Lattice gas on the stretched triangular lattice, with V₁, V₂, V₄ and W

The infinite stretched triangular lattice consists of the integer points (x, y) with x + y even, with metric R² = x² + 5y². Each site has an occupation n = 0 or 1, and H = Σ V nᵢnⱼ + Σ W nᵢnⱼnₖ, counting each pair once, with couplings labelled by symmetry class. W acts on every image of the triangle (−2,0), (0,0), (1,1) (4 per site).

class | R² | example | pairs per site
1 | 4 | (0,0) to (2,0) | 1
2 | 6 | (0,0) to (1,1) | 2
4 | 16 | (0,0) to (4,0) | 1

Bound the least energy per site E₀ at each density θ from 0 to 1, for (V₁, V₂, V₄, W) = (3, 1, 1, 2), (−3, 2, 2, 1), (5, 3, −1, 1), (4, 2, −1, 1) and (3, 1, 2, 1).

With spatial averages θ = ⟨n⟩, P = ⟨nᵢnⱼ⟩ and T = ⟨nᵢnⱼnₖ⟩, the energy per site is E = V₁P₁ + 2V₂P₂ + V₄P₄ + 4WT. An inequality that holds in every state of a small cluster can be averaged over all the cluster's symmetry images. That makes it a linear constraint on these moments in any configuration, periodic or not. Below, a, b, c, … are the values on a cluster's sites, in order, and brackets give the classes of their pairs. Coexisting domains of two structures attain the chord between their points (θ, E). Kanamori's method proves a chord to be E₀ by writing E minus the chord as a sum of nonnegative terms.

For (3, 1, 1, 2), E = 3P₁ + 2P₂ + P₄ + 8T. A search of periodic cells suggests these structures, with moments (θ, P₁, P₂, P₄, T):
I: the empty lattice; (0, 0, 0, 0, 0); E = 0
II: particles only where x ≡ 0 mod 3 (3-site cell); (1/3, 0, 0, 0, 0); E = 0
III: particles only where x − y ≡ 0 mod 4 (2-site cell); (1/2, 0, 1/4, 1/2, 0); E = 1
IV: vacancies only where x ≡ 0, 1 mod 5 (5-site cell); (3/5, 1/5, 2/5, 2/5, 0); E = 9/5
V: vacancies only at (0,0), with periods (4,0), (2,2) (4-site cell); (3/4, 1/2, 1/2, 3/4, 1/4); E = 21/4
VI: vacancies only where x ≡ 0 mod 5 (5-site cell); (4/5, 3/5, 3/5, 3/5, 2/5); E = 34/5
VII: the full lattice; (1, 1, 1, 1, 1); E = 14

Chord I–II is exact, as E = 3P₁ + 2P₂ + P₄ + 8T ≥ 0.
On the triangle a (0,0), b (2,0), c (1,1) [ab in class 1; ac, bc in 2], the integer N = a+b+c has ⟨N⟩ = 3θ and ⟨N²⟩ = 3θ + 2P₁ + 4P₂, so (N−1)(N−2) ≥ 0 gives L₁ = 1 − 3θ + P₁ + 2P₂ ≥ 0.
On the straight row a (−2,0), b (0,0), c (2,0) [ab, bc in 1; ac in 4], (a+b+c−1)(a+b+c−2) ≥ 0 gives L₂ = 1 − 3θ + 2P₁ + P₄ ≥ 0.
Chord II–III is exact, as E − (6θ − 2) = L₁ + L₂ + 8T ≥ 0.
On the parallelogram a (0,0), b (2,0), c (−1,1), d (1,1), add these lines, whose means follow the arrows:
  −2(b + c) − 3(a + d) → −10θ
  ab + cd → 2P₁
  2ad + ac + bd → 4P₂
  abc + bcd → 2T
Over 2⁴ states the least sum is −4, so L₃ = 2 − 5θ + P₁ + 2P₂ + T ≥ 0.
Chord III–IV is exact, as E − (8θ − 3) = L₂ + L₃ + 7T ≥ 0.
On (0,0), (2,0) [in class 1], L₄ = ⟨(1−a)(1−b)⟩ = 1 − 2θ + P₁ ≥ 0.
On (−2,0), (0,0), (1,1) [ab in 1; bc in 2; abc in T], L₅ = ⟨b(1−a)(1−c)⟩ = θ − P₁ − P₂ + T ≥ 0.
On a (−2,0), b (0,0), c (2,0), d (−1,1), e (1,1), add:
  −3(d + e) − 4(a + b + c) → −18θ
  ab + bc → 2P₁
  ad + bd + be + ce → 4P₂
  2ac → 2P₄
  abe + ade + bcd + cde → 4T
Over 2⁵ states the least sum is −8, so L₆ = 4 − 9θ + P₁ + 2P₂ + P₄ + 2T ≥ 0.
Chord IV–V is exact, as E − (23θ − 12) = 2L₃ + 4L₄ + 4L₅ + L₆ ≥ 0.
On (0,0), (1,1) [in class 2], L₇ = ⟨(1−a)(1−b)⟩ = 1 − 2θ + P₂ ≥ 0.
Chord V–VI is exact, as E − (31θ − 18) = 8L₄ + 6L₅ + L₆ + 6L₇ ≥ 0.
On (0,0), (4,0) [in class 4], L₈ = ⟨(1−a)(1−b)⟩ = 1 − 2θ + P₄ ≥ 0.
Chord VI–VII is exact, as E − (36θ − 22) = 11L₄ + 8L₅ + 10L₇ + L₈ ≥ 0.

So at chemical potential μ the ground state has θ = 1/3 for 0 < μ < 6, θ = 1/2 for 6 < μ < 8, θ = 3/5 for 8 < μ < 23, θ = 3/4 for 23 < μ < 31 and θ = 4/5 for 31 < μ < 36. A linear program at fixed θ also bounds E₀, starting from the range that the one-site moment leaves each term alone (Fréchet's inequalities). The table gives its bound at the θ of II, III, IV, V and VI as larger clusters are admitted, and the worst gap there, relative to the 261/125 by which IV beats a random arrangement with the same θ, which has E = 486/125.

θ | 1/3 | 1/2 | 3/5 | 3/4 | 4/5 | gap
each term alone (Fréchet) | 0 | 0 | 6/5 | 5 | 34/5 | 48%
plus L on ≤ 3 sites | 0 | 1 | 8/5 | 5 | 34/5 | 12%
plus L on ≤ 4 sites | 0 | 1 | 9/5 | 5 | 34/5 | 12%
plus L on ≤ 5 sites | 0 | 1 | 9/5 | 21/4 | 34/5 | 0

For (−3, 2, 2, 1), E = −3P₁ + 4P₂ + 2P₄ + 4T. The candidates are:
I: θ = 0, E = 0
VIII: particles only where x ≡ 0, 2 mod 5 (5-site cell); (2/5, 1/5, 0, 0, 0); E = −3/5
IX: particles only where x ≡ 0 mod 2 (2-site cell); (1/2, 1/2, 0, 1/2, 0); E = −1/2
X: vacancies only where x ≡ 0, 2 mod 7 (7-site cell); (5/7, 4/7, 3/7, 3/7, 2/7); E = 2
VI: θ = 4/5, E = 17/5
VII: θ = 1, E = 7

On the sites of L₂, (a−b+c)(a−b+c−1) ≥ 0 gives L₉ = θ − 2P₁ + P₄ ≥ 0.
Chord I–VIII is exact, as E + (3/2)θ = (3/2)L₉ + 4P₂ + (1/2)P₄ + 4T ≥ 0.
Chord VIII–IX is exact, as E − (θ − 1) = L₁ + 2L₉ + 2P₂ + 4T ≥ 0.
On a (0,0), b (2,0), c (−1,1), d (3,1) [ab in 1; cd in 4; abc, abd in T], L₁₀ = ⟨abcd + a(1−b)(1−c)(1−d) + (1−a)(1−c)(1−d)⟩ = 1 − 2θ − P₁ + P₄ + 2T ≥ 0.
Chord IX–X is exact, as E − ((35/3)θ − 19/3) = (2/3)L₅ + (14/3)L₇ + (1/3)L₉ + (5/3)L₁₀ ≥ 0.
Chord X–VI is exact, as E − ((49/3)θ − 29/3) = (10/3)L₅ + (1/3)L₆ + (20/3)L₇ + (5/3)L₈ ≥ 0.
Chord VI–VII is exact, as E − (18θ − 11) = L₄ + 4L₅ + 8L₇ + 2L₈ ≥ 0.
So θ = 2/5 for −3/2 < μ < 1, θ = 1/2 for 1 < μ < 35/3, θ = 5/7 for 35/3 < μ < 49/3 and θ = 4/5 for 49/3 < μ < 18.

For (5, 3, −1, 1), E = 5P₁ + 6P₂ − P₄ + 4T. The candidates are:
I: θ = 0, E = 0
XI: particles only at (0,0), with periods (4,0), (2,2) (4-site cell); (1/4, 0, 0, 1/4, 0); E = −1/4
II: θ = 1/3, E = 0
III: θ = 1/2, E = 1
V: θ = 3/4, E = 23/4
VII: θ = 1, E = 14

On the sites of L₈, L₁₁ = ⟨b(1−a)⟩ = θ − P₄ ≥ 0.
Chord I–XI is exact, as E + θ = L₁₁ + 5P₁ + 6P₂ + 4T ≥ 0.
On the sites of L₆, add:
  −2(b + d + e) → −6θ
  2de + ab + bc → 4P₁
  2(ad + bd + be + ce) → 8P₂
  −2ac → −2P₄
  −(abe + ade + bcd + cde) → −4T
Over 2⁵ states the least sum is −2, so L₁₂ = 1 − 3θ + 2P₁ + 4P₂ − P₄ − 2T ≥ 0.
Chord XI–II is exact, as E − (3θ − 1) = L₁₂ + 3P₁ + 2P₂ + 6T ≥ 0.
Chord II–III is exact, as E − (6θ − 2) = L₁ + L₁₂ + 2P₁ + 6T ≥ 0.
On a (0,0), b (2,0), c (−1,1), d (3,1), add:
  2(c + d) → 4θ
  −2(ac + bd) → −4P₂
  −2cd → −2P₄
  abc + abd → 2T
Over 2⁴ states the least sum is 0, so L₁₃ = 2θ − 2P₂ − P₄ + T ≥ 0.
Chord III–V is exact, as E − (19θ − 17/2) = (7/2)L₃ + (3/2)L₄ + (1/2)L₁₁ + (1/2)L₁₃ ≥ 0.
Chord V–VII is exact, as E − (33θ − 19) = 9L₄ + 4L₅ + 10L₇ + L₁₁ ≥ 0.
So θ = 1/4 for −1 < μ < 3, θ = 1/3 for 3 < μ < 6, θ = 1/2 for 6 < μ < 19 and θ = 3/4 for 19 < μ < 33.

For (4, 2, −1, 1), E = 4P₁ + 4P₂ − P₄ + 4T. The candidates are:
I: θ = 0, E = 0
XI: θ = 1/4, E = −1/4
III: θ = 1/2, E = 1/2
V: θ = 3/4, E = 17/4
VII: θ = 1, E = 11

Chord I–XI is exact, as E + θ = L₁₁ + 4P₁ + 4P₂ + 4T ≥ 0.
Chord XI–III is exact, as E − (3θ − 1) = L₁₂ + 2P₁ + 6T ≥ 0.
Chord III–V is exact, as E − (15θ − 7) = 3L₃ + L₄ + L₁₃ ≥ 0.
Chord V–VII is exact, as E − (27θ − 16) = 8L₄ + 4L₅ + 8L₇ + L₁₁ ≥ 0.
So θ = 1/4 for −1 < μ < 3, θ = 1/2 for 3 < μ < 15 and θ = 3/4 for 15 < μ < 27.

For (3, 1, 2, 1), E = 3P₁ + 2P₂ + 2P₄ + 4T. The candidates are:
I: θ = 0, E = 0
II: θ = 1/3, E = 0
IV: θ = 3/5, E = 11/5
XII: vacancies only where x − y ≡ 0 mod 3 (3-site cell); (2/3, 1/3, 1/2, 1/3, 1/6); E = 10/3
VI: θ = 4/5, E = 29/5
VII: θ = 1, E = 11

Chord I–II is exact, as E = 3P₁ + 2P₂ + 2P₄ + 4T ≥ 0.
On the sites of L₆, add:
  −(a + c + d + e) − 2b → −6θ
  ab + bc → 2P₁
  bd + be → 2P₂
  ac → P₄
  ade + cde → 2T
Over 2⁵ states the least sum is −2, so L₁₄ = 2 − 6θ + 2P₁ + 2P₂ + P₄ + 2T ≥ 0.
On a (−2,0), b (0,0), c (2,0), d (−1,1), e (1,1), f (3,1), add:
  −2(a + b + c + d + e + f) → −12θ
  2(ab + ef) → 4P₁
  2be → 2P₂
  2(ac + df) → 4P₄
  2(ade + bcd + bcf + cde) − (abe + bef) → 6T
Over 2⁶ states the least sum is −4, so L₁₅ = 2 − 6θ + 2P₁ + P₂ + 2P₄ + 3T ≥ 0.
Chord II–IV is exact, as E − ((33/4)θ − 11/4) = (1/4)L₂ + (3/4)L₁₄ + (1/2)L₁₅ + T ≥ 0.
Chord IV–XII is exact, as E − (17θ − 8) = 3L₄ + L₆ + L₁₀ ≥ 0.
Chord XII–VI is exact, as E − ((37/2)θ − 9) = (5/2)L₄ + L₅ + (3/2)L₆ + (1/2)L₈ ≥ 0.
Chord VI–VII is exact, as E − (26θ − 15) = 7L₄ + 4L₅ + 6L₇ + 2L₈ ≥ 0.
So θ = 1/3 for 0 < μ < 33/4, θ = 3/5 for 33/4 < μ < 17, θ = 2/3 for 17 < μ < 37/2 and θ = 4/5 for 37/2 < μ < 26.

The searches whose results were kept took 0.7 s.